A bulk exciton with Rashba coupling in both bands

In effective atomic units, H = ½p² + ½(σ_xp_y − σ_yp_x) − 0.1(τ_xp_y − τ_yp_x) − 1/r describes the relative motion at zero total momentum, with Pauli matrices σ and τ for the two carriers and no exchange. Enclose E, the second level with J_z = L_z + (σ_z + τ_z)/2 = 0, even parity under x → −x combined with σ_xτ_x and even parity in z, in the 3D continuum.

Bounds are rounded outwards (lower ones down, upper ones up). Gaps and percentages come from the printed numbers.

The mirror parity makes the two helicities equal, so the couplings add. Without the attraction, H₀ has in this sector the lowest band ½p² − √((0.4p_y)² + (0.4p_x)²). Its minimum is at |p| = 0.4, where the energy is E₀ = −0.4²/2 = −0.08. Below, a label (m, spin) stands for its normalized projection on the mirror sector, so that m = 0 with ↑↓ has the spinor (|↑↓⟩ + |↓↑⟩)/√2.

Giving 0.275p² to the attraction puts its second level in this sector, n = 2, at −0.125/0.55. Then the band of H₀ − 0.275p² starts at −0.4²/0.9 = −8/45. Together, E ≥ −0.4051.

To prove E ≥ ε, show that H − ε has at most one negative eigenvalue. For a share t of the kinetic energy, write H − ε = [t(p² + λ²)/2 − 1/r] + W. The bracket is diagonal in the Sturmians, which are Coulomb functions with the common exponent λ and ⟨1/r⟩ = 1. Its entries are tλn − 1, with n = radial nodes + ℓ + 1, so only the first few are negative. If W ≥ 0, then W ≥ WP(PWP)⁻¹PW for any projector P (Aronszajn), and with P on a few Sturmians that leaves a finite matrix.

Now P takes all Sturmians with n ≤ N. The upper bound is Rayleigh–Ritz's in the same shells, with its own λ, and both are checked in interval arithmetic.
N | functions | λ | t | lower | upper | gap/binding | seconds, given λ
2 | 3 | 0.8 | 0.48 | −0.317 | −0.12 | 1.2 | 0.008
3 | 6 | 0.7 | 0.46 | −0.264 | −0.219 | 0.28 | 0.008
5 | 15 | 0.7 | 0.419 | −0.24058 | −0.2385 | 0.013 | 0.01
7 | 28 | 0.7 | 0.417 | −0.239619 | −0.239558 | 3.8e-4 | 0.01
10 | 55 | 0.7 | 0.417 | −0.239594494 | −0.23959428 | 1.3e-6 | 0.02
14 | 105 | 0.7 | 0.41 | −0.239594422485 | −0.239594422410 | 4.7e-10 | 0.02
The binding energy obeys 0.159594422410 ≤ E₀ − E ≤ 0.159594422485, and relative gaps use its lower end. The earlier lower bound falls short of the best upper one by 104% (shared kinetic energy).

Keeping only the lowest angular momenta, at N = 7 and the same λ, with t searched afresh:
max ℓ | its weight in ψ at N = 14 (uncertified) | lower | upper
0 | 0.5664 | −0.313 | −0.12
1 | 0.3755 | −0.259 | −0.228
2 | 0.0465 | −0.2433 | −0.2371
3 | 0.0102 | −0.24003 | −0.23924
4 | 0.0013 | −0.239661 | −0.239512

The best Ritz function's moments (uncertified) are ⟨1/r⟩ ≈ 0.283, ⟨r⟩ ≈ 4.88, ⟨σ_xp_y − σ_yp_x⟩ ≈ −0.491, ⟨τ_xp_y − τ_yp_x⟩ ≈ −0.491 and ⟨σ·τ⟩ ≈ 1.00.

Other levels, bounded the same way:
sector | level | lower | upper | level − E ≥ | ≤
J_z = 0, odd mirror parity, even in z | 1 | −0.79632 | −0.79631 | −0.55673 | −0.55671
J_z = 1, even in z | 1 | −0.73430 | −0.73424 | −0.49471 | −0.49464
J_z = 2, even in z | 1 | −0.40971 | −0.40970 | −0.17012 | −0.17010
J_z = 0, even mirror parity, even in z | 1 | −0.64281 | −0.64280 | −0.40322 | −0.40320

Varying a factor on the coupling:
factor | E₀ | binding at least | at most
0.3 | −0.0072 | 0.13120 | 0.13121
0.7 | −0.0392 | 0.14776 | 0.14778
1 | −0.08 | 0.15959 | 0.15960
1.4 | −0.1568 | 0.17255 | 0.17256